Bazley's bounds for two particles on a sphere, with Rydberg-dressed repulsion

Two spin-½ fermions on the surface of a sphere in ℝ³ have H = −½(∇₁² + ∇₂²) + V, with V = 80/(1 + r⁶) along the chord r, for unit radius. E is the lowest level of symmetry ¹Fᵉ, whose states are functions of r times (ζ₁z₂ − ζ₂z₁)(ζ₁² − ζ₂²), with ζ = x + iy.

Bounds are rounded outwards (lower ones down, upper ones up). Gaps come from the printed numbers.

Write the state as f(r) times the free state with orbital momenta 1 and 3. On f, H = 7 + K + V, and means ⟨…⟩ have the weight r⁵(4 − r²)² on [0, 2]. Here Krᵏ = ¼k(k + 10) rᵏ − k(k + 4) rᵏ⁻², so Kr² = −12 + 6r². ⟨Krᵏ⟩ = 0 gives ⟨r²⟩ = 2, ⟨r⁴⟩ = 32/7, ⟨r⁶⟩ = 80/7, ⟨r⁸⟩ = 640/21 and ⟨r¹⁰⟩ = 256/3.

K has eigenfunctions f₀ = 1 and f₁ = 1 − (1/2)r², at 0 and 6, and ⟨f₁²⟩ = ⟨1 − r² + (1/4)r⁴⟩ = 1 − 2 + 8/7 = 1/7. If P projects on the first n, Schwarz's inequality gives Bazley's V ≥ P(PV⁻¹P)⁻¹P. K plus this smaller operator is an n × n matrix with all other levels untouched, so its levels are lower bounds. V⁻¹ = (1 + r⁶)/80 needs
⟨f₀|1 + r⁶|f₀⟩ = ⟨1 + r⁶⟩ = 1 + 80/7 = 87/7
⟨f₀|1 + r⁶|f₁⟩ = ⟨1 − (1/2)r² + r⁶ − (1/2)r⁸⟩ = 1 − 1 + 80/7 − 320/21 = −80/21
⟨f₁|1 + r⁶|f₁⟩ = ⟨1 − r² + (1/4)r⁴ + r⁶ − r⁸ + (1/4)r¹⁰⟩ = 17/7.
Normalized, V⁻¹ ≈ [[0.1554, −0.1260], [−0.1260, 0.2125]], which is inverted before rounding.
n = 1 gives the level 80/(87/7) ≈ 6.437, but f₁ stays at 6, so only E − 7 ≥ 6.
For n = 2, inverting and adding K gives [[12.3976, 7.3504], [7.3504, 15.0638]], with lowest eigenvalue 13.7307 − √(1.3331² + 7.3504²) ≈ 6.260 < 14, so E − 7 ≥ 6.260.

Rayleigh–Ritz in the same functions gives upper bounds. Here are the bounds on E − 7, with gaps relative to V's shift of this level, about 6.51.
n | lower | upper | gap
1 | 6.000 | 15.770 | 150%
2 | 6.260 | 6.995 | 11%
4 | 6.5076 | 6.5109 | 0.051%
8 | 6.509256 | 6.509288 | 0.00049%
16 | 6.5092796784 | 6.5092796817 | 5.1×10⁻⁸%
Altogether 13.5092796784 ≤ E ≤ 13.5092796817.